Moment hierarchy for the spin-1/2 XYZ model in a field on the deltoidal trihexagonal lattice with centred squares, J = (1, 1, 1, 1, 1), η = 0.8, Δ = −0.3, h = 2

Spins 1/2 with Pauli matrices X, Y, Z sit on the infinite deltoidal trihexagonal lattice with centred squares. Its 2D cell has twelve sites (A, B1 to B3, C1, C2, D1 to D6), and B1(−1,1) is B1 shifted by (−1,1) cells. Each cell's 36 bonds form five symmetry classes:
class 1, J₁ = 1: A–B1, A–B1(−1,1), A–B2, A–B2(0,1), A–B3, A–B3(−1,0) (making a connected net)
class 2, J₂ = 1: B1–C1, B1–C2, B2–C1, B2–C2(−1,0), B3–C1(0,1), B3–C2 (making a connected net)
class 3, J₃ = 1: B1–D1, B1–D2, B1–D3, B1–D5, B2–D1, B2–D2(−1,0), B2–D4(−1,0), B2–D6(0,−1), B3–D3(0,1), B3–D4, B3–D5, B3–D6 (spokes, making a connected net)
class 4, J₄ = 1: C1–D1, C1–D3, C1–D6(0,−1), C2–D2, C2–D4, C2–D5 (spokes, making three-arm stars)
class 5, J₅ = 1: A–D1, A–D2(−1,1), A–D3(−1,1), A–D4(−1,0), A–D5, A–D6 (spokes, making six-arm stars)
H = Σ J (XᵢXⱼ + η YᵢYⱼ + Δ ZᵢZⱼ) − h Σ Zᵢ counts each bond once, with η = 0.8, Δ = −0.3 and h = 2. Bound the ground-state energy per site, e.

Bounds and proved ranges are rounded outwards (lower ends down, upper ends up), and the levels in the term-by-term sum down. Gaps and percentages come from the printed numbers.

Let x₁, x₂, x₃, x₄, x₅ be the means of ⟨XX⟩ over each class, y₁, y₂, y₃, y₄, y₅ those of ⟨YY⟩ over each class, z₁, z₂, z₃, z₄, z₅ those of ⟨ZZ⟩ over each class and m(A), m(B), m(C), m(D) those of ⟨Z⟩ over each letter's sites. Then e = 0.5 x₁ + 0.5 x₂ + x₃ + 0.5 x₄ + 0.5 x₅ + 0.4 y₁ + 0.4 y₂ + 0.8 y₃ + 0.4 y₄ + 0.4 y₅ − 0.15 z₁ − 0.15 z₂ − 0.3 z₃ − 0.15 z₄ − 0.15 z₅ − (1/6)m(A) − 0.5 m(B) − (1/3)m(C) − m(D). Let each bond take the field (1/6)|J| from an A site, 0.25 |J| from a B site, (1/3)|J| from a C site and 0.5 |J| from a D site. One bond splits into blocks with ZZ = −1 and 1, with levels 0.3 ± √(1.8² + (1/12)²), −0.3 ± √(0.2² + (5/12)²) in class 1; 0.3 ± √(1.8² + (1/12)²), −11/12, 19/60 in class 2; 0.3 ± √3.3025, −0.3 ± √0.6025 in class 3; 0.3 ± √(1.8² + (1/6)²), −0.3 ± √(0.2² + (5/6)²) in class 4; 0.3 ± √(1.8² + (1/3)²), −0.3 ± √(0.2² + (2/3)²) in class 5. Term by term, e ≥ −1.502 − 1.5173 − (1/2) × 1.5077 − (1/2) × 1.5307 = −4.5385.

Any state bounds e from above. These repeat a unit along the given cell vectors, perhaps with commuting or disjoint gates on top, so that interval arithmetic can evaluate them on the infinite lattice.
optimized unit | repeated by | e ≤
twelve unentangled spins | (1,0) (0,1) | −2.9 + 10⁻⁶
twelve spins with 36 commuting gates exp(−iθSᶻSᶻ), one a bond, in local axes | (1,0) (0,1) | −2.9054
one 12-site cluster | (1,0) (0,1) | −2.9043
one 12-site cluster joined by two 4-site gates | (1,0) (0,1) | −2.9058

The matrix ⟨P†Q⟩ over any list of operators is positive semidefinite in every state. A ground state averaged over symmetries keeps its energy, so entries can be equated under translations and 12 point operations, and many vanish or coincide by spin symmetries and time reversal. Optimizing over the remaining entries, or moments, is a semidefinite program, whose dual certificate is verified in interval arithmetic. Lists are centred on A, B1, C1 and D1, with 1 included, and reach is the sum of an operator's sites' distances from the centre, in bonds. For example, with A, B1, D1, B2 as sites 0 to 3, the matrix's real part includes
P \ Q | X₀ | X₁ | X₂ | iZ₀Y₂ | iZ₀Y₃
X₀ | 1 | x₁ | x₅ | y₅ | y₁
X₁ | x₁ | 1 | x₃ | 0 | 0
X₂ | x₅ | x₃ | 1 | −z₅ | 0
iZ₀Y₂ | y₅ | 0 | −z₅ | 1 | y₃
iZ₀Y₃ | y₁ | 0 | 0 | y₃ | 1

rung | operators added (how many at each centre) | moments | e ≥ | relative gap to −2.9058 | seconds
1 | X, Y, Z to reach 1 (39+27+21+15); H's own bond strings to reach 1 (36+24+18+12) | 158 | −2.9120 | 0.21% | <0.1
2 | X, Y, Z to reach 2 (111+87+57+69); H's own bond strings to reach 2 (72+48+36+24) | 971 | −2.9089 | 0.11% | 0.6
3 | other Pauli strings on bonds to reach 1 (72+48+36+24) | 1301 | −2.9074 | 0.055% | 1
4 | X, Y, Z to reach 4 (435+363+237+324) | 4302 | −2.9070 | 0.041% | 20

Starting from rung 3's −2.9074, each group of operators is either dropped or extended by one shell, and the extensions' gains were used to choose rung 4:
operators | e ≥ if dropped | next reach (how many) | moments | e ≥ if extended
X, Y, Z | −2.9103 | 3 (255+183+129+165) | 2515 | −2.9071
H's own bond strings | −2.9074 | 3 (180+132+90+90) | 3041 | −2.9074
other Pauli strings on bonds | −2.9089 | 2 (144+96+72+48) | 1843 | −2.9074
Dropping X, Y, Z costs most, 0.0029 or 181% of that rung's gap. Of the extensions that were run, that of X, Y, Z gains most, 0.0003 or 19% of that rung's gap.

Rung 4 raises the −4.5385 found by hand to −2.9070, with a separate certificate that isn't printed. So −2.9070 ≤ e ≤ −2.9058. Minimizing and maximizing a mean under rung 3 and e ≤ −2.9058 bounds it too.
symmetry-averaged mean | rung 4, uncertified | best trial state | proved range
x₁ | −0.025 | −0.011 | −0.073 to 0.006
x₂ | −0.026 | −0.016 | −0.072 to 0.007
x₃ | −0.024 | −0.024 | not run
x₄ | −0.024 | −0.022 | not run
x₅ | −0.022 | −0.017 | not run
y₁ | 0.022 | 0.011 | not run
y₂ | 0.024 | 0.017 | not run
y₃ | 0.023 | 0.024 | not run
y₄ | 0.024 | 0.023 | not run
y₅ | 0.021 | 0.017 | not run
z₁ | 0.993 | 0.997 | not run
z₂ | 0.995 | 0.997 | not run
z₃ | 0.996 | 0.997 | not run
z₄ | 0.997 | 0.998 | not run
z₅ | 0.995 | 0.997 | not run
m(A) | 0.996 | 0.998 | not run
m(B) | 0.997 | 0.998 | not run
m(C) | 0.997 | 0.999 | not run
m(D) | 0.998 | 0.999 | ≥ 0.994
XX on A–C1 (2 steps) | 0.018 | not run | −0.012 to 0.067
XX on A–D2 (2 steps) | 0.002 | not run | −0.025 to 0.029
XX on A–B1(−1,0) (3 steps) | −0.009 | not run | −0.072 to 0.026
XX on A–D1(1,0) (3 steps) | 0.000 | not run | not run
XX on A–C1(1,0) (4 steps) | 0.004 | not run | not run

At other values of h, rung 3 and a state with commuting gates, its repeating unit and angles chosen afresh for each row, give these bounds, beside some of the rung's uncertified means:
h | e ≥ | e ≤ | relative gap | m(A) | m(B) | m(C) | m(D) | XX on A–C1
0.5 | −1.5794 | −1.5249 | 3.6% | 0.28 | 0.30 | 0.38 | 0.76 | 0.62
1 | −1.9422 | −1.9339 | 0.43% | 0.63 | 0.70 | 0.74 | 1.00 | 0.45
1.5 | −2.4101 | −2.4059 | 0.17% | 0.98 | 0.98 | 0.99 | 1.00 | 0.06
2.5 | −3.4063 | −3.4049 | 0.041% | 1.00 | 1.00 | 1.00 | 1.00 | 0.02
3 | −3.9055 | −3.9045 | 0.026% | 1.00 | 1.00 | 1.00 | 1.00 | 0.01
4 | −4.9045 | −4.9039 | 0.012% | 1.00 | 1.00 | 1.00 | 1.00 | 0.01